The hyperfine ground state of a quantum dot with 52 nuclei

A spin 1/2, S₁, has H = Σ A S₁·I (model values, MHz) with 4 × ⁷⁵As (I = 3/2, A = 50), 6 × ²⁷Al (I = 5/2, A = 24), 6 × ⁷⁵As (I = 3/2, A = 20), 12 × ⁷¹Ga (I = 3/2, A = 5), 12 × ⁷⁵As (I = 3/2, A = 4) and 12 × ²⁷Al (I = 5/2, A = 3). Bound the lowest energy E₀.

Bounds are rounded outwards (lower ones down, upper ones up), term by term in the sums for δ. Errors come from the printed bounds.

E₀ is at least the sum of the minima of H's parts, and for spins a ≤ b a dot product lies between −a(b+1) and ab. Nucleus by nucleus, E₀ ≥ −4×50×(1/2)×(3/2 + 1) − 6×24×(1/2)×(5/2 + 1) − 6×20×(1/2)×(3/2 + 1) − 12×5×(1/2)×(3/2 + 1) − 12×4×(1/2)×(3/2 + 1) − 12×3×(1/2)×(5/2 + 1) = −850.

Call the groups' total spins S₂ to S₇. A star of bonds has no sign problem, so by Perron–Frobenius the ground state has each at its largest size, K = 4×3/2 = 6 for S₂, 6×5/2 = 15 for S₃, 6×3/2 = 9 for S₄, 12×3/2 = 18 for S₅, 12×3/2 = 18 for S₆ and 12×5/2 = 30 for S₇. Lieb–Mattis gives its total spin, S = |6 + 15 + 9 + 18 + 18 + 30 − 1/2| = 191/2. The collinear state gives E₀ ≤ −(1/2)×(50×6 + 24×15 + 20×9 + 5×18 + 4×18 + 3×30) = −546, and group by group E₀ ≥ −50×(1/2)×(6 + 1) − 24×(1/2)×(15 + 1) − 20×(1/2)×(9 + 1) − 5×(1/2)×(18 + 1) − 4×(1/2)×(18 + 1) − 3×(1/2)×(30 + 1) = −599.

Slice the couplings into nested layers, each with one coupling to a sum of spins S(…):
  26 S₁·S₂ ≥ −26×(1/2)×(6 + 1) = −91
  4 S₁·S(2,3) ≥ −4×(1/2)×(21 + 1) = −44
  15 S₁·S(2,3,4) ≥ −15×(1/2)×(30 + 1) = −232.5
  S₁·S(2,3,4,5) ≥ −1×(1/2)×(48 + 1) = −24.5
  S₁·S(2…6) ≥ −1×(1/2)×(66 + 1) = −33.5
  3 S₁·S(2…7) ≥ −3×(1/2)×(96 + 1) = −145.5
So E₀ ≥ −571.

For spin 1/2 and A > 0 the ground state has every group up and the central spin down, mixed with single flip-flops. Its energy is −ΣAK/2 − δ, where the secular equation reads δ = Σ A²K/(2ΣAK + 2δ − A). Here 2ΣAK = 2184 and A²K = 50²×6 = 15000, 24²×15 = 8640, 20²×9 = 3600, 5²×18 = 450, 4²×18 = 288, 3²×30 = 270. The right side falls with δ, so upper and lower bounds alternate, starting from half the largest A:
  δ ≤ 25 gives δ ≥ 15000/2184 + 8640/2210 + 3600/2214 + 450/2229 + 288/2230 + 270/2231 ≥ 6.86 + 3.9 + 1.62 + 0.2 + 0.12 + 0.12 = 12.82
  δ ≥ 12.82 gives δ ≤ 15000/2159.64 + 8640/2185.64 + 3600/2189.64 + 450/2204.64 + 288/2205.64 + 270/2206.64 ≤ 6.95 + 3.96 + 1.65 + 0.21 + 0.14 + 0.13 = 13.04
  δ ≤ 13.04 gives δ ≥ 15000/2160.08 + 8640/2186.08 + 3600/2190.08 + 450/2205.08 + 288/2206.08 + 270/2207.08 ≥ 6.944 + 3.952 + 1.643 + 0.204 + 0.13 + 0.122 = 12.995
  δ ≥ 12.995 gives δ ≤ 15000/2159.99 + 8640/2185.99 + 3600/2189.99 + 450/2204.99 + 288/2205.99 + 270/2206.99 ≤ 6.945 + 3.953 + 1.644 + 0.205 + 0.131 + 0.123 = 13.001
So E₀ ≥ −(2184/4 + 13.001) = −559.001, and E₀ ≤ −558.995.

From above, couple spins of sizes a and b to c (a ⊗ b → c), step by step. In a coupled state Sᵢ acts as gᵢS(X) (projection theorem), with g = 1 at first. Joining X to Y adds the energy G times the product S(X)·S(Y), where G = Σ A gᵢgⱼ over the bonds between them:
  Align S(2,3,4) to 30: g = 1/5 for spin 6, 3/10 for spin 9 and 1/2 for spin 15.
  Align S(5,6,7) to 66: g = 3/11 for spin 18 and 5/11 for spin 30.
  S₁ with S(2,3,4), 1/2 ⊗ 30 → 59/2: product (899.75 − 0.75 − 930)/2 = −15.5, G = 50×(1/5) + 24×(1/2) + 20×(3/10) = 28, energy −434; g scales by (0.75 − 15.5)/899.75 = −1/61 and 62/61.
  S(1,2,3,4) with S(5,6,7), 59/2 ⊗ 66 → 191/2: product (9215.75 − 899.75 − 4422)/2 = 1947, G = 5×(−1/61)×(3/11) + 4×(−1/61)×(3/11) + 3×(−1/61)×(5/11) = −42/671, energy −7434/61.
So E₀ ≤ −434 − 7434/61 = −33908/61, with S = 191/2.

Diagonalizing 7 states certifies −558.9978 ≤ E₀ ≤ −558.9977 MHz. Measured from the upper end, and relative to the 12.9977 that it gains below the collinear state, the errors are 2239% for nuclei, 308% for groups, 92% for layers, 0.025% for δ's lower bound on E₀ and 24% for the coupled state. At total Sᶻ = 191/2, ⟨Sᶻ⟩ ≈ −0.488 for S₁, 5.994 for S₂, 14.996 for S₃, 8.999 for S₄, 18.000 for S₅, 18.000 for S₆ and 30.000 for S₇, which add up to it apart from rounding.